The vorticity at which a superconducting ring nucleates in a non-uniform field

The linearized Ginzburg–Landau operator H = (−i∇ − A)² acts on the continuum ring 2/3 < r < 1, with ψ = 0 at r = 2/3 and ∂ψ/∂r = 0 at r = 1. The field is B = 10 + 8r², in the hole too, plus a line of 0.25 flux quanta at the centre, so A_φ = 0.25/r + 5r + 2r³. Which angular factor e^(imφ) has the lowest level E, and what is E?

Bounds are rounded outwards (lower ones down, upper ones up). Gaps come from the printed numbers.

The enclosed flux is Φ = 0.25 + 5r² + 2r⁴ quanta, and sector m has the potential (m − Φ)²/r². Since 929/324 ≤ Φ ≤ 7.25, any m < 2 or m > 8 has a higher potential everywhere than the nearer of those two, and can't be lowest. Put r = 2/3 + (1/3)x and call the radial function f(x). For f > 0 obeying the boundary conditions, a sector's lowest level lies within the range of Hf/f (Barta). When its numerator and denominator are expanded in x^j(1 − x)^(n − j), with n the larger degree, Hf/f is a weighted mean of the ratios of their coefficients. Numerical solutions suggest separating the sectors at 20.4.

m = 6: Hf = [−(419904 + 419904x + 104976x²)f″ − (209952 + 104976x)f′ + (1030225 − 1981280x + 197416x² + 596224x³ + 247072x⁴ + 63232x⁵ + 10048x⁶ + 1024x⁷ + 64x⁸)f]/(46656 + 46656x + 11664x²), with f′(1) = 0.
  f = x(112 − 28x + 13x² − 69x³ + 47x⁴ − 9x⁵), f′ = 112 − 56x + 39x² − 276x³ + 235x⁴ − 54x⁵,
  Hf/f = (106147312 + 67747524x + 89614669x² − 250373621x³ + 200037783x⁴ − 74086785x⁵ − 11462568x⁶ + 9853176x⁷ + 1992480x⁸ + 66464x⁹ − 166656x¹⁰ − 46720x¹¹ − 6208x¹² − 576x¹³)/(5225472 + 3919104x + 606528x² − 2939328x³ − 874800x⁴ + 968112x⁵ + 128304x⁶ − 104976x⁷).
The ratios are 106147312/5225472 ≈ 20.31, 1447662580/71850240 ≈ 20.15, 9182075293/455222592 ≈ 20.17, 35564855554/1756878336 ≈ 20.24, 93424891728/4601506320 ≈ 20.30, 175392475626/8626041216 ≈ 20.33, 241930035990/11894655600 ≈ 20.34, 248229375228/12205536192 ≈ 20.34, 189451752444/9314672112 ≈ 20.34, 106200055152/5219523360 ≈ 20.35, 42474383829/2087167824 ≈ 20.35, 11466611586/564071040 ≈ 20.33, 1871065980/92378880 ≈ 20.25, 139316274/6928416 ≈ 20.11, all below 20.4.

m = 2: Hf = [−(419904 + 419904x + 104976x²)f″ − (209952 + 104976x)f′ + (78961 + 548512x + 1161640x² + 762112x³ + 267808x⁴ + 63232x⁵ + 10048x⁶ + 1024x⁷ + 64x⁸)f]/(46656 + 46656x + 11664x²).
  f = x(4 − x − 2x² + x³), f′ = 4 − 2x − 6x² + 4x³,
  Hf/f = (6194500 + 3794703x − 48962x² − 810871x³ − 1465648x⁴ − 377464x⁵ + 203456x⁶ + 135392x⁷ + 42368x⁸ + 7936x⁹ + 896x¹⁰ + 64x¹¹)/(186624 + 139968x − 93312x² − 58320x³ + 23328x⁴ + 11664x⁵).
The ratios are 6194500/186624 ≈ 33.19, 71934203/2192832 ≈ 32.80, 378595568/11570688 ≈ 32.72, 1191602606/36193392 ≈ 32.92, 2489834112/74579616 ≈ 33.38, 3621292434/106317360 ≈ 34.06, 3733706232/107028864 ≈ 34.89, 2722335480/76130928 ≈ 35.76, 1371706812/37534752 ≈ 36.54, 453533499/12235536 ≈ 37.07, 88337304/2379456 ≈ 37.13, 7676370/209952 ≈ 36.56, all above 20.4.

m = 3: Hf = [−(419904 + 419904x + 104976x²)f″ − (209952 + 104976x)f′ + (1849 − 83936x + 920584x² + 720640x³ + 262624x⁴ + 63232x⁵ + 10048x⁶ + 1024x⁷ + 64x⁸)f]/(46656 + 46656x + 11664x²).
  f = x(4 − x − 2x² + x³), f′ = 4 − 2x − 6x² + 4x³,
  Hf/f = (5886052 + 1342023x − 226514x² + 452081x³ − 1595248x⁴ − 530392x⁵ + 172352x⁶ + 130208x⁷ + 42368x⁸ + 7936x⁹ + 896x¹⁰ + 64x¹¹)/(186624 + 139968x − 93312x² − 58320x³ + 23328x⁴ + 11664x⁵).
The ratios are 5886052/186624 ≈ 31.54, 66088595/2192832 ≈ 30.14, 336926576/11570688 ≈ 29.12, 1030003070/36193392 ≈ 28.46, 2097306816/74579616 ≈ 28.12, 2983114818/106317360 ≈ 28.06, 3017811384/107028864 ≈ 28.20, 2164529304/76130928 ≈ 28.43, 1074375900/37534752 ≈ 28.62, 349811379/12235536 ≈ 28.59, 66922200/2379456 ≈ 28.13, 5681826/209952 ≈ 27.06, all above 20.4.

m = 4: Hf = [−(419904 + 419904x + 104976x²)f″ − (209952 + 104976x)f′ + (134689 − 716384x + 679528x² + 679168x³ + 257440x⁴ + 63232x⁵ + 10048x⁶ + 1024x⁷ + 64x⁸)f]/(46656 + 46656x + 11664x²).
  f = x(28 − 7x − 10x² + 4x³), f′ = 28 − 14x − 30x² + 16x³,
  Hf/f = (34844188 − 6724839x + 8627798x² + 15244140x³ − 7206672x⁴ − 4105152x⁵ − 19008x⁶ + 355776x⁷ + 147072x⁸ + 29504x⁹ + 3456x¹⁰ + 256x¹¹)/(1306368 + 979776x − 466560x² − 361584x³ + 69984x⁴ + 46656x⁵).
The ratios are 34844188/1306368 ≈ 26.67, 376561229/15349824 ≈ 24.53, 1857809748/81181440 ≈ 22.88, 5539567587/255080016 ≈ 21.72, 11116948536/529055712 ≈ 21.01, 15782817762/760516128 ≈ 20.75, 16168139784/773159904 ≈ 20.91, 11927008134/555906240 ≈ 21.46, 6187760748/277066656 ≈ 22.33, 2140747137/91189152 ≈ 23.48, 442395108/17845920 ≈ 24.79, 41196519/1574640 ≈ 26.16, all above 20.4.

m = 5: Hf = [−(419904 + 419904x + 104976x²)f″ − (209952 + 104976x)f′ + (477481 − 1348832x + 438472x² + 637696x³ + 252256x⁴ + 63232x⁵ + 10048x⁶ + 1024x⁷ + 64x⁸)f]/(46656 + 46656x + 11664x²).
  f = x(92 − 23x − 10x² − 31x³ + 30x⁴ − 7x⁵), f′ = 92 − 46x − 30x² − 124x³ + 150x⁴ − 42x⁵,
  Hf/f = (88438076 + 62280273x + 6331526x² − 95917679x³ + 78559870x⁴ − 37307511x⁵ − 225072x⁶ + 7472424x⁷ + 1025472x⁸ − 192032x⁹ − 173568x¹⁰ − 41600x¹¹ − 5248x¹² − 448x¹³)/(4292352 + 3219264x − 466560x² − 2181168x³ − 163296x⁴ + 711504x⁵ + 23328x⁶ − 81648x⁷).
The ratios are 88438076/4292352 ≈ 20.60, 1211975261/59019840 ≈ 20.54, 7651864730/372968064 ≈ 20.52, 29377516861/1432770768 ≈ 20.50, 76402501410/3729633984 ≈ 20.49, 142046676501/6941899584 ≈ 20.46, 194194466892/9499464864 ≈ 20.44, 197649478782/9672966864 ≈ 20.43, 149750146440/7327977984 ≈ 20.44, 83404812483/4079379024 ≈ 20.45, 33190222554/1622439072 ≈ 20.46, 8940051405/436770144 ≈ 20.47, 1463116122/71383680 ≈ 20.50, 110244483/5353776 ≈ 20.59, all above 20.4.

m = 7: Hf = [−(419904 + 419904x + 104976x²)f″ − (209952 + 104976x)f′ + (1792921 − 2613728x − 43640x² + 554752x³ + 241888x⁴ + 63232x⁵ + 10048x⁶ + 1024x⁷ + 64x⁸)f]/(46656 + 46656x + 11664x²).
  f = x(8 − 2x + 2x² − 5x³ + 2x⁴), f′ = 8 − 4x + 6x² − 20x³ + 10x⁴,
  Hf/f = (10984136 − 4760178x + 19171730x² − 20164365x³ + 12144002x⁴ − 3877672x⁵ − 2423344x⁶ + 14624x⁷ + 186176x⁸ + 78144x⁹ + 15104x¹⁰ + 1728x¹¹ + 128x¹²)/(373248 + 279936x + 93312x² − 163296x³ − 116640x⁴ + 34992x⁵ + 23328x⁶).
The ratios are 10984136/373248 ≈ 29.43, 127049454/4758912 ≈ 26.70, 691762748/27806976 ≈ 24.88, 2326253065/98280864 ≈ 23.67, 5345110517/233559936 ≈ 22.89, 8796541776/392411952 ≈ 22.42, 10592861076/477092592 ≈ 22.20, 9374907006/422225136 ≈ 22.20, 6029912646/269566704 ≈ 22.37, 2734729290/120944016 ≈ 22.61, 823717512/36170064 ≈ 22.77, 146238129/6473520 ≈ 22.59, 11370213/524880 ≈ 21.66, all above 20.4.

m = 8: Hf = [−(419904 + 419904x + 104976x²)f″ − (209952 + 104976x)f′ + (2765569 − 3246176x − 284696x² + 513280x³ + 236704x⁴ + 63232x⁵ + 10048x⁶ + 1024x⁷ + 64x⁸)f]/(46656 + 46656x + 11664x²).
  f = x(12 − 3x − 2x²), f′ = 12 − 6x − 6x²,
  Hf/f = (40745100 − 39692547x + 2680606x² + 13505800x³ + 1870000x⁴ − 977888x⁵ − 542528x⁶ − 144320x⁷ − 22400x⁸ − 2240x⁹ − 128x¹⁰)/(559872 + 419904x − 93312x² − 128304x³ − 23328x⁴).
The ratios are 40745100/559872 ≈ 72.78, 367758453/6018624 ≈ 61.10, 1478977183/28880064 ≈ 51.21, 3495430956/81426384 ≈ 42.93, 5393764620/149310864 ≈ 36.12, 5710482126/185935824 ≈ 30.71, 4238173530/159108624 ≈ 26.64, 2203361676/92273904 ≈ 23.88, 777837168/34653744 ≈ 22.45, 169883973/7593264 ≈ 22.37, 17419455/734832 ≈ 23.71, all above 20.4.

So the ground state has m = 6. Polynomials fitted to flatten Hf/f about the numerical energies, checked exactly, for it and for m = 5, which lies about 0.195 higher:
degree | E ≥ | E ≤ | m = 5 level ≥ | ≤ | E's gap/splitting | seconds
3 | 18 | 36 | 16 | 29 | 92 | 0.01
4 | 15 | 30 | 17.4 | 26.5 | 77 | 0.02
6 | 20.247 | 20.332 | 20.473 | 20.493 | 0.44 | 0.02
8 | 20.278 | 20.295 | 20.4777 | 20.4851 | 0.087 | 0.02
11 | 20.286583 | 20.286638 | 20.481346 | 20.481365 | 2.8e-4 | 0.03
15 | 20.286610148 | 20.286610178 | 20.4813555988 | 20.4813556078 | 1.5e-7 | 0.07

The candidate sectors' lowest levels are about 35.778 (m = 2), 28.200 (m = 3), 23.109 (m = 4), 20.4814 (m = 5), 20.2866 (m = 6), 22.493 (m = 7) and 27.068 (m = 8).

The lowest sector as B is scaled, with the flux line fixed:
factor | m | lower | upper
0.3 | 2 | 18.9362 | 18.9363
0.55 | 3 | 19.2195 | 19.2196
0.85 | 5 | 19.7793 | 19.7794
1 | 6 | 20.2866 | 20.2867
1.1 | 6 | 20.3575 | 20.3576